Band gap of a local-pseudopotential model of AlSb in the strained zincblende structure

The lattice is body-centred tetragonal (I4̄m2), with a = 4.27 Å and c/a = 1.48. In conventional axes, a primitive cell has Al at (0, 0, 0), and Sb at (0, 1/2, 1/4). Reciprocal vectors G = (h, j, l) have integer entries with h + j + l even, and a position τ has phase G·τ = 2π(hτ₁ + jτ₂ + lτ₃).

In eV, an electron has H = 8.25 |k + G|² + V, where |G|² = h² + j² + (la/c)², with no spin–orbit coupling and no cutoff on G. V(G) is the mean of w exp(−iG·τ) over the two atoms' positions τ. The model's form factors w vanish except at these G and their images under symmetry:

G | G² | w of Al | w of Sb
(1, 0, 1) | 1.457 | −2.04 | −3.67
(0, 0, 2) | 1.826 | −1.64 | −2.81
(1, 1, 0) | 2 | −1.4 | −2.47
(1, 1, 2) | 3.826 | 0.61 | −0.13
(2, 0, 0) | 4 | 0.69 | −0.02
(1, 0, 3) | 5.109 | 1.09 | 0.51
(2, 1, 1) | 5.457 | 1.08 | 0.55
(2, 0, 2) | 5.826 | 1.02 | 0.57

The lowest four bands Eₙ(k) are filled. Bound the gap Δ = min E₅(k) − max E₄(k) over the whole zone.

Bounds on V, |k| and the bands are rounded outwards (lower ones down, upper ones up), and scaled squared distances up. Unless stated otherwise, percentages and bounds on Δ come from the printed numbers.

Each species' structure factor gives the Fourier coefficients:

G | count | Σ exp(−iG·τ), Al | Σ exp(−iG·τ), Sb | V(G)
(1, 0, 1) | 8 | 1 | −i | −1.02 + 1.835i
(0, 0, 2) | 2 | 1 | −1 | 0.585
(1, 1, 0) | 4 | 1 | −1 | 0.535
(1, 1, 2) | 8 | 1 | 1 | 0.24
(2, 0, 0) | 4 | 1 | 1 | 0.335
(1, 0, 3) | 8 | 1 | i | 0.545 + 0.255i
(2, 1, 1) | 16 | 1 | i | 0.54 + 0.275i
(2, 0, 2) | 8 | 1 | −1 | 0.225

With their counts, the sizes add up to about 39.7, and subdividing the cell proves V ≥ −15.9. Symmetry and time reversal leave 1/16 of the zone, a polyhedron with 8 corners, among them Γ = (0, 0, 0). There |k| ≤ 0.784, so beyond a cutoff H ≥ d(G) = 8.25(|G| − 0.784)² − 15.9. Once every d exceeds 12, the Ritz matrix minus Σ V|G⟩⟨G|V/(d − 12) over omitted waves (Schur) is a lower matrix, whose levels below 12 eV are lower bounds. Where a coarse search puts the edges, the two matrices give:

waves | next G² | least d | E₄ at Γ | E₅ at Γ
27 | 5.11 | 2 | ≤ 7.44, no lower bound | ≤ 8.92, no lower bound
61 | 8 | 19 | [6.79, 7.15] | [8.32, 8.60]
145 | 13.11 | 50 | [7.055, 7.072] | [8.5284, 8.5369]
299 | 21.11 | 104 | [7.064962, 7.065053] | [8.533233, 8.533302]

With 299 waves, the main points of the zone have these levels.

k | levels for V = 0 | lower bands, roughly | E₄ | E₅
Γ | 0, 12.02 (×8) | −3.2, 6.8, 7.1 | [7.06, 7.07] | [8.53, 8.54]
(1/2, 0, 1/2) | 3.00 (×2), 10.54 (×2), 11.25 (×4) | −2.0, 2.0, 6.0 | [6.36, 6.37] | [8.75, 8.76]
(0, 0, 1) | 3.77 (×2), 8.25 (×4) | −1.5, 1.7, 5.3 | [5.29, 5.30] | [9.06, 9.07]
(1/2, 1/2, 0) | 4.13 (×2), 7.89 (×4) | −1.4, 1.9, 5.0 | [5.06, 5.07] | [8.84, 8.85]
(1/2, 1/2, 1/2) | 5.07 (×4), 12.60 (×4) | −1.4, 2.1, 4.4 | [4.68, 4.69] | [11.39, 11.40]
about (0.728, 0, 0) | 4.38 (×3), 8.86 (×2) | −1.5, 2.0, 4.2 | [5.64, 5.65] | [9.66, 9.67]
about (0.728, 0.272, 0) | 4.98 (×4), 12.52 (×2) | −1.4, 2.0, 4.5 | [4.66, 4.67] | [11.33, 11.34]

In between, H(k) − 8.25|k|² is affine in k. So on a tetrahedron, the top Ritz value in the centre's four valence states is convex, and its corner values bound E₄ from above. For E₅, add to the lower matrix a large multiple of the projector on the centre's four lowest states. That has rank four, so the least eigenvalue μ is still at most E₅. For any point c, μ − 8.25|k − c|² is concave in k, so its least value at the corners bounds the whole cell. With rounded entries, twelve tetrahedra give E₅ ≥ 7.14, as the worst cell keeps the better bound that the same test gave on a larger cell, from which it was cut:

corners (worst 6 cells) | μ there | c | 8.25 × squared distance to c | least difference | bound kept from a larger cell
Γ, (1/2, 1/2, 0), (997/2738, 186/1369, 0), (1/4, 1/4, 1/4) | 8.00, 8.11, 9.67, 9.71 | (0.24, 0.24, 0) | 0.96, 1.12, 0.22, 0.24 | 6.99 | 7.14 on Γ, (1/2, 1/2, 0), (997/1369, 372/1369, 0), (1/2, 1/2, 1/2)
Γ, (0, 0, 1), (372/1369, 0, 1), (372/1369, 372/1369, 1) | 7.88, 8.50, 9.37, 11.22 | (0, 0, 0.42) | 0.67, 1.27, 1.88, 2.49 | 7.21 | –
Γ, (1/2, 186/1369, 1/2), (372/1369, 0, 1), (372/1369, 372/1369, 1) | 7.90, 8.25, 9.13, 11.02 | (0.19, 0.04, 0.3) | 0.66, 1.02, 1.92, 2.35 | 7.21 | –
Γ, (1/2, 186/1369, 1/2), (372/1369, 372/1369, 1), (1/2, 1/2, 1/2) | 7.93, 9.16, 9.29, 9.83 | (0.11, 0.11, 0.35) | 0.67, 1.35, 2.03, 2.60 | 7.23 | –
Γ, (1/2, 0, 1/2), (372/1369, 0, 1), (1/2, 186/1369, 1/2) | 7.94, 8.34, 9.24, 8.57 | (0.18, 0, 0.3) | 0.61, 1.00, 1.92, 1.15 | 7.32 | –
Γ, (997/1369, 0, 0), (997/1369, 372/1369, 0), (1/4, 1/4, 1/4) | 8.00, 9.06, 10.53, 8.40 | (0.28, 0, 0) | 0.65, 1.66, 2.27, 0.76 | 7.35 | –

Conversely, E₄ ≥ 7.064962 at Γ and E₅ ≤ 8.533302 there too, so Δ ≤ 1.468340. The slack is the distance to that, as a share of its size. Now bisect the worst cell repeatedly, each half keeping its parent's bound if that is better. Here the corner values and distances aren't rounded.

tetrahedra | max E₄ ≤ | min E₅ ≥ | Δ ≥ | slack | time
5 + 5 | 12.43 | 5.17 | −7.26 | 594% | 0.9 s
12 + 12 | 9.89 | 7.14 | −2.75 | 287% | 3.0 s
50 + 50 | 7.84 | 8.08 | 0.24 | 84% | 14 s
200 + 200 | 7.113 | 8.516 | 1.403 | 4.4% | 61 s
600 + 600 | 7.06554 | 8.53323 | 1.46769 | 0.044% | 180 s

So 1.46769 ≤ Δ ≤ 1.468340 eV in this model. Before rounding, the cutoff's uncertainty in the two levels behind the upper bound makes up 25% of this interval. Discarding the cells whose bounds rule them out puts the maximum within 0.11 of Γ and the minimum within 0.0016 of Γ, up to symmetry. The direct gap at Γ is at most 8.533302 − 7.064962 = 1.468340, and so within 0.000650 of Δ.

Measured from E₄ at Γ, band 5 at three of these points depends on the six shells with the largest sums of |V(G)|² as follows.

w set to 0 at | Γ | (1/2, 0, 1/2) | (1/2, 1/2, 0)
no shell | [1.46, 1.48] | [1.68, 1.70] | [1.77, 1.79]
G² = 1.457 | [0.20, 0.21] | [−0.51, −0.49] | [−3.58, −3.57]
G² = 1.826 | [1.36, 1.37] | [1.37, 1.38] | [1.46, 1.47]
G² = 2 | [1.69, 1.70] | [1.55, 1.56] | [1.69, 1.70]
G² = 3.826 | [0.99, 1.00] | [1.49, 1.50] | [1.71, 1.72]
G² = 5.109 | [0.23, 0.24] | [0.67, 0.68] | [0.94, 0.95]
G² = 5.457 | [0.00, 0.01] | [0.22, 0.23] | [0.81, 0.82]